Bazley's bounds for two particles in a three-dimensional trap, with inverse-quartic repulsion

Two particles in ℝ³ have H = ½(p₁² + p₂² + r₁² + r₂²) + V in oscillator units, with V = 30/r⁴ at distance r. E is the second level with relative angular momentum 0 (as for bosons) and an unexcited centre of mass.

Bounds are rounded outwards (lower ones down, upper ones up). Gaps come from the printed numbers.

Write the state as f(r) times the free exp(−r²/4). On f, H = 3 + K + V, and means ⟨…⟩ have the weight r² exp(−r²/2). Here Krᵏ = k rᵏ − k(k + 1) rᵏ⁻², so Kr² = −6 + 2r². ⟨Krᵏ⟩ = 0 gives ⟨r²⟩ = 3, ⟨r⁴⟩ = 15, ⟨r⁶⟩ = 105 and ⟨r⁸⟩ = 945.

K has eigenfunctions f₀ = 1 and f₁ = 1 − (1/3)r², at 0 and 2, and ⟨f₁²⟩ = ⟨1 − (2/3)r² + (1/9)r⁴⟩ = 1 − 2 + 5/3 = 2/3. If P projects on the first n, Schwarz's inequality gives Bazley's V ≥ P(PV⁻¹P)⁻¹P. K plus this smaller operator is an n × n matrix with all other levels untouched, so its levels are lower bounds. V⁻¹ = r⁴/30 needs
⟨f₀|r⁴|f₀⟩ = ⟨r⁴⟩ = 15
⟨f₀|r⁴|f₁⟩ = ⟨r⁴ − (1/3)r⁶⟩ = 15 − 35 = −20
⟨f₁|r⁴|f₁⟩ = ⟨r⁴ − (2/3)r⁶ + (1/9)r⁸⟩ = 15 − 70 + 105 = 50.
Normalized, V⁻¹ ≈ [[0.5000, −0.8165], [−0.8165, 2.500]], which is inverted before rounding.
For n = 2, inverting and adding K gives [[4.286, 1.400], [1.400, 2.857]], with second eigenvalue 3.5715 + √(0.7145² + 1.400²) ≈ 5.143. Merging all its eigenvalues, 2.000 and 5.143, with the untouched 4, 6, … leaves E − 3 ≥ 4.000.

Against the weight's r², ⟨r⁻⁴⟩ diverges, so first-order theory gives no upper bound. Here are the bounds on E − 3, with gaps relative to V's shift of this level, about 2.37.
n | lower | below the final upper bound
2 | 4.000 | 16%
3 | 4.104 | 11%
4 | 4.200 | 7.3%
8 | 4.358 | 0.66%
16 | 4.37336 | 0.011%
32 | 4.373561 | 0.0030%
The last step divides the gap by 0.011/0.0030 ≈ 3.7. Inner projections and Rayleigh–Ritz on 24 powers of r, odd ones included and the trial ones starting at r (0.23 s), give 4.37363215 ≤ E − 3 ≤ 4.37363235. Altogether 7.37363215 ≤ E ≤ 7.37363235.